Density-matrix bounds for CH₃Br and NO at infinite separation

A is bromomethane (CH₃Br). The model geometry is C3v, with these bond lengths in Å: C–Br 1.93; each C–H 1.09. Angle: H1–C–H2 110°. H_A is its Coulomb Hamiltonian in the natural orbitals of a ¹A′ CASSCF(6,6)/def2-SVP solution (Cs labels), with 19 inner orbitals (14 a′, 5 a″) kept full. It is counted from the determinant with occupations |222000⟩, at −2611.6830 hartree.
1 (a′): σ(C–H); H 1s 46%, C 2s 41%
2 (a′): σ(C–H1); C 2p 56%, H1 1s 28%
3 (a″): σ(C–H2, C–H3); C 2p 56%, H2/H3 1s 42%
4 (a′): σ*(C–H1); C 2p 36%, H1 1s 36%, non-valence 10%
5 (a″): σ*(C–H2, C–H3); H2/H3 1s 53%, C 2p 36%, non-valence 10%
6 (a′): σ*(C–H); H 1s 51%, C 2s 39%

B is nitric oxide (NO). The bond length is set to 1.14 Å. H_B is its Coulomb Hamiltonian in the natural orbitals of a ²B₂ CASSCF(5,4)/cc-pVDZ solution (C2v labels), with 5 inner orbitals (5 a₁) kept full. It is counted from the determinant with occupations |2210⟩, at −129.2524 hartree.
7 (b₂): π; O 2p 69%, N 2p 30%
8 (b₁): π; O 2p 63%, N 2p 36%
9 (b₂): π*; N 2p 69%, O 2p 30%
10 (b₁): π*; N 2p 62%, O 2p 36%

E is the lowest energy, in millihartree (mEh), of H = H_A + H_B with 11 electrons, in any spin and shared in any way between these fixed orbitals. This finite model is defined by its integrals in double precision, and its lower bounds say nothing about the continuum. Does a lower bound for the whole equal the sum of those for the parts?

Energy bounds are rounded outwards (lower ones down, upper ones up). The gaps and percentages that follow come from the printed numbers.

⟨H⟩ is linear in the one- and two-electron density matrices (the moments), so its minimum under conditions that every state obeys is a lower bound, here certified in interval arithmetic. The minimizing moments are called the optimum. With annihilators a, occupations n = a†a and their total N, ⟨Y†Y⟩ ≥ 0 for any linear combination Y of monomials aa (D), a†a† (Q) or a†a (G). For aaa (T1) or a†aa (T2), the three-electron terms cancel in ⟨Y†Y + YY†⟩ ≥ 0. T2′ is ⟨Y†Y + CC†⟩ ≥ 0, where C is of type a†aa and Y adds single annihilators to it.

With 6 electrons, A's lowest singlet has the leading weights |222000⟩ 0.972, |112101⟩ 0.0049, |121011⟩ 0.0049, |202200⟩ 0.0042. With 5 electrons, B's lowest doublet has the leading weights |2210⟩ 0.948, |2012⟩ 0.028, |1121⟩ 0.022, |1022⟩ 0.0012. H conserves N_A, the number of electrons on A, so each part can be bounded alone at each charge, by DQG from below and full CI from above.
N_A | charges | spins of the trial states | E_A in | E_B in | sum in
4 | CH₃Br²⁺ + NO²⁻ | 1, 1/2 | [1487.7, 1496.1] | [949.7, 949.8] | [2437.4, 2445.9]
5 | CH₃Br⁺ + NO⁻ | 1/2, 0 | [509.8, 526.8] | [152.4, 152.5] | [662.2, 679.3]
6 | CH₃Br + NO | 0, 1/2 | [−60.631, −57.058] | [−67.573, −63.521] | [−128.204, −120.579]
7 | CH₃Br⁻ + NO⁺ | 1/2, 0 | [595.1, 610.6] | [281.2, 286.3] | [876.3, 896.9]
8 | CH₃Br²⁻ + NO²⁺ | 1, 1/2 | [1640.8, 1655.1] | [1476.0, 1487.7] | [3116.8, 3142.8]
By the same method, the other splits lie above 5334. So −128.204 ≤ E ≤ −120.579, and this model's lowest split is CH₃Br + NO. T1 and T2′ on each part raise the lower bound to −121.162. The trial energy of CH₃Br⁺ + NO⁻ is 799.879 mEh higher. This transfer energy is not the real species', since the orbitals were optimized for CH₃Br + NO, and favour those charges. The correlation energy, −E, is thus 120.579 mEh.

Now bound all 10 orbitals together, with spin-averaged moments and only ⟨X(N − 11)⟩ = 0 for X = 1 or a†a. The integer cuts are ⟨(N_A − j)(N_A − j − 1)⟩ ≥ 0 for whole j, which hold since no integer lies between j and j + 1. Gaps are to the numerically exact trial energy, −120.579. The last four columns are rounded, uncertified moments of each optimum.
conditions | E ≥ | gap over correlation energy | seconds | ⟨N_A⟩ | its variance | ⟨H_A⟩ | ⟨H_B⟩
DQ | −3575 | 2865% | 0.2 | 7.000 | −12.000 | −1446.4 | −2128.2
DQ, and variance ≥ 0 | −546 | 353% | 0.3 | 6.000 | 0.000 | −310.9 | −235.0
DQG | −129.18 | 7.1% | 0.6 | 6.000 | 0.002 | −60.2 | −68.9
DQG+T1 | −124.13 | 2.9% | 1.6 | 6.000 | 0.000 | −57.7 | −66.4
DQG, plus T1 and T2′ on each part | −121.642 | 0.88% | 1.4 | 6.000 | 0.000 | −57.2 | −64.5
DQG+T1+T2′ | −121.161 | 0.48% | 10 | 6.000 | 0.000 | −57.1 | −64.0
DQG and integer cuts | −129.18 | 7.1% | 0.8 | 6.000 | 0.002 | −60.2 | −68.9
DQG+T1+T2′ and integer cuts | −121.161 | 0.48% | 7.5 | 6.000 | 0.000 | −57.1 | −64.0

DQ allows a negative variance, which G forbids with Y = N_A − 7.000. Variance ≥ 0 alone brings 88% of G's gain. DQG on the whole is 0.976 mEh (0.81% of the correlation energy) below DQG on the parts. Its occupations are 1.98, 1.98, 1.98, 0.02, 0.02, 0.02, 1.97, 1.91, 1.00, 0.12, against 1.98, 1.98, 1.98, 0.02, 0.02, 0.02, 1.98, 1.92, 1.02, 0.08 in Ψ, the product of the two trial states, each averaged over its spin. The line through A's lower bounds at 6 and 7 electrons passes under those at every other charge, shown or not, so H_A ≥ −60.631 + 655.731(N_A − 6). At ⟨N_A⟩ − 6 = 0.0001 that asks for −60.6, and the optimum's −60.2 obeys it. The line through B's lower bounds at 5 and 6 electrons passes under those at every other charge, shown or not, so H_B ≥ −67.573 + 219.973(N_B − 5). At ⟨N_B⟩ − 5 = −0.0001 that asks for −67.6, and the optimum's −68.9 breaks it.

The DQG optimum violates T1 within one part, for example on orbitals 8 [B: π] and 10 [B: π*]. For Y = a₁₀↓a₁₀↑a₈↑ (braces are anticommutators), {Y†, Y} = n₈↑n₁₀↑n₁₀↓ + (1−n₈↑)(1−n₁₀↑)(1−n₁₀↓) = 1 − n₈↑ − n₁₀↑ − n₁₀↓ + n₈↑n₁₀↑ + n₈↑n₁₀↓ + n₁₀↑n₁₀↓ has the rounded mean 0.000 in Ψ, but −0.002 in that optimum. Adding this inequality gives E ≥ −129.15, closing 0.3% of the gap.

The DQG optimum violates T2 within one part, for example on orbitals 8 [B: π], 9 [B: π*] and 10 [B: π*]. Take Y₁ = a†₉↓a₁₀↓a₁₀↑, Y₂ = a†₉↓a₁₀↑a₈↓ and Y₃ = a†₉↑a₁₀↑a₈↑.
rounded mean of | Ψ | DQG
{Y₁†, Y₁} = (1−n₉↓)n₁₀↑n₁₀↓ + n₉↓(1−n₁₀↑)(1−n₁₀↓) = n₉↓ − n₉↓n₁₀↑ − n₉↓n₁₀↓ + n₁₀↑n₁₀↓ | 0.4882 | 0.4747
{Y₂†, Y₂} = n₈↓(1−n₉↓)n₁₀↑ + (1−n₈↓)n₉↓(1−n₁₀↑) | 0.0111 | 0.0178
{Y₃†, Y₃} = n₈↑(1−n₉↑)n₁₀↑ + (1−n₈↑)n₉↑(1−n₁₀↑) | 0.0011 | 0.0046
{Y₁†, Y₂} = −[(1−n₉↓)n₁₀↑ − n₉↓(1−n₁₀↑)]a†₁₀↓a₈↓ = (n₉↓ − n₁₀↑)a†₁₀↓a₈↓ | −0.0085 | −0.0249
{Y₁†, Y₃} = −[n₁₀↑ + (1−n₁₀↑)]a†₉↑a†₁₀↓a₉↓a₈↑ = −a†₉↑a†₁₀↓a₉↓a₈↑ | −0.0125 | −0.0387
{Y₂†, Y₃} = −[n₁₀↑ + (1−n₁₀↑)]a†₈↓a†₉↑a₉↓a₈↑ = −a†₈↓a†₉↑a₉↓a₈↑ | 0.0004 | −0.0081
For Y = Y₁ + 3Y₂ + 6Y₃, the last column gives ⟨Y†Y + YY†⟩ = 0.4747 + 9×0.0178 + 36×0.0046 − 6×0.0249 − 12×0.0387 − 36×0.0081 = −0.1049, against 0.4411 in Ψ. Adding this 3×3 block gives E ≥ −129.14, closing 0.5% of the gap. Some tries that closed less are left out.